Lower bounds from smaller clusters, for charges (+3, −2, +3, −4) of masses (∞, 3, 1, 1) in a plane

Four point charges move in a continuous plane, with H = Σ pᵢ²/2mᵢ + Σᵢ<ⱼ qᵢqⱼ/rᵢⱼ and ħ = 1. Particles 1 to 4 have charges +3, −2, +3, −4 and masses ∞, 3, 1, 1. E is the bottom of the spectrum. Labels such as 12 name groups of particles. Bound E by splitting H.

Bounds are rounded outwards (lower ones down, upper ones up). Gaps, and percentages of them, come from the printed numbers.

If H is split into pieces, E is at least the sum of their ground energies. An attraction −g/r with kinetic energy νk²/2, where the momentum k is conjugate to the separation, has the ground energy −2g²/ν. An isolated pair has ν = 1/mᵢ + 1/mⱼ:
attracting pairs | g | ν | energy alone
12 | 6 | 1/3 | −216
14 | 12 | 1 | −288
23 | 6 | 4/3 | −54
34 | 12 | 2 | −144

Drop the repulsions (13, 24) and divide each particle's kinetic energy equally among its attractions. Rounded down, the pairs get ν₁₂ = 1/6; ν₁₄ = 0.5; ν₂₃ = 2/3; ν₃₄ = 1, so E ≥ −2[36/(1/6) + 144/0.5 + 36/(2/3) + 144/1] = −1404.0. Better, particle 2 gives all to 12; 3 gives 0.4 to 23 and 0.6 to 34; 4 gives 0.8 to 14 and 0.2 to 34. Then ν₁₂ = 1/3; ν₁₄ = ν₃₄ = 0.8; ν₂₃ = 0.4, and E ≥ −2[36/(1/3) + 2 × 144/0.8 + 36/0.4] = −1116.0.

Any combination Σcₙpₙ with cⱼ − cᵢ = 1 (and c₁ = 0) is conjugate to the separation of i and j. A semidefinite program picks
k₁₂ = p₂ + 0.202p₃ + 0.041p₄, ν₁₂ = 0.305
k₁₄ = 0.022p₂ + 0.261p₃ + p₄, ν₁₄ = 0.847
k₂₃ = −0.205p₂ + 0.795p₃ + 0.119p₄, ν₂₃ = 0.601
k₃₄ = −0.038p₂ − 0.662p₃ + 0.338p₄, ν₃₄ = 1.253
To three decimals, Σνk² is 0.332p₂² + 0.999p₃² + 0.999p₄² + 0.001p₂·p₄, and twice the kinetic energy is 0.333p₂² + p₃² + p₄². Unrounded, the latter minus the former is positive semidefinite. So E ≥ −2[36/0.305 + 144/0.847 + 36/0.601 + 144/1.253] ≥ −925.8.

A triple can also keep part of a repulsion. Each takes a positive part of the kinetic form, which fixes its three ν (rounded here, with their shares of the isolated values; the rest of each is spent in triples that lack that pair). Its energy is at least inf (hφ)/φ for its Hamiltonian h and any φ > 0 (Barta). Here log φ is a polynomial of 255 terms in compactified distances, and Bernstein expansions verify the infimum. With optimized shares:
124: potential −4.68/r₁₂ − 7.32/r₁₄ + 6.64/r₂₄, with ν₁₂ = 0.2384 (72%), ν₁₄ = 0.5294 (53%), ν₂₄ = 0.6411 (48%). Its pair 14 alone would have −202.4, and the triple is above −204.78.
123: potential −1.32/r₁₂ − 3.72/r₂₃ + 2.43/r₁₃, with ν₁₂ = 0.08788 (26%), ν₂₃ = 0.47480 (36%), ν₁₃ = 0.17778 (18%). Its pair 23 alone would have −58.29, and the triple is above −59.65.
234: potential −2.28/r₂₃ − 2.28/r₃₄ + 1.36/r₂₄, with ν₂₃ = 0.4207 (32%), ν₃₄ = 0.4015 (20%), ν₂₄ = 0.0205 (1.5%). Its pair 34 alone would have −25.89, and the triple is above −43.43.
134: potential −4.68/r₁₄ − 9.72/r₃₄ + 6.57/r₁₃, with ν₁₄ = 0.4519 (45%), ν₃₄ = 1.3046 (65%), ν₁₃ = 0.3305 (33%). Its pair 34 alone would have −144.8, and the triple is above −152.67.
So E ≥ −204.78 − 59.65 − 43.43 − 152.67 ≥ −460.6.

From above, 200 correlated Gaussians give E ≤ −406.7, in ball arithmetic. Relative to that energy:
pieces | E ≥ | gap | seconds
pairs, equal shares | −1404.0 | 245% | –
pairs, tuned shares | −1116.0 | 174% | –
pairs, mixed momenta | −925.8 | 128% | 0.03
triples | −460.6 | 13% | 320
Thus −460.6 ≤ E ≤ −406.7, from the row for triples. Triples close 90% of the gap that pairs leave.

The rest is uncertified. The triples' own trial energies add up to −453.8, so up to about 13% of their gap comes from bounding them, and the rest from the splitting. With the repulsions dropped, the best triples would give about −888. In the Gaussian state the repulsion is 140 (13) and 160 (24), or 58% of the pairs' gap of 519.1. Each triple's mean in that state exceeds its bound. The last column is the loss, relative to |E|, of the best splitting without that triple and its copies.
triple | mean | excess, over all copies | loss without it
124 | −192.12 | 12.66 | 25%
123 | −48.95 | 10.70 | 4.2%
234 | −29.39 | 14.04 | 3.2%
134 | −136.26 | 16.41 | 29%

The relaxations' optimal ⟨1/r⟩, beside the Gaussian state's:
pairs | coupling | pairs' optimum | triples' optimum | Gaussians
12 | −6 | 78.7 | 49 | 57.4
13 | +9 | dropped | 14 | 15.6
14 | −12 | 56.7 | 36 | 34.0
23 | −6 | 39.9 | 23 | 16.9
24 | +8 | dropped | 14 | 20.0
34 | −12 | 38.3 | 23 | 21.6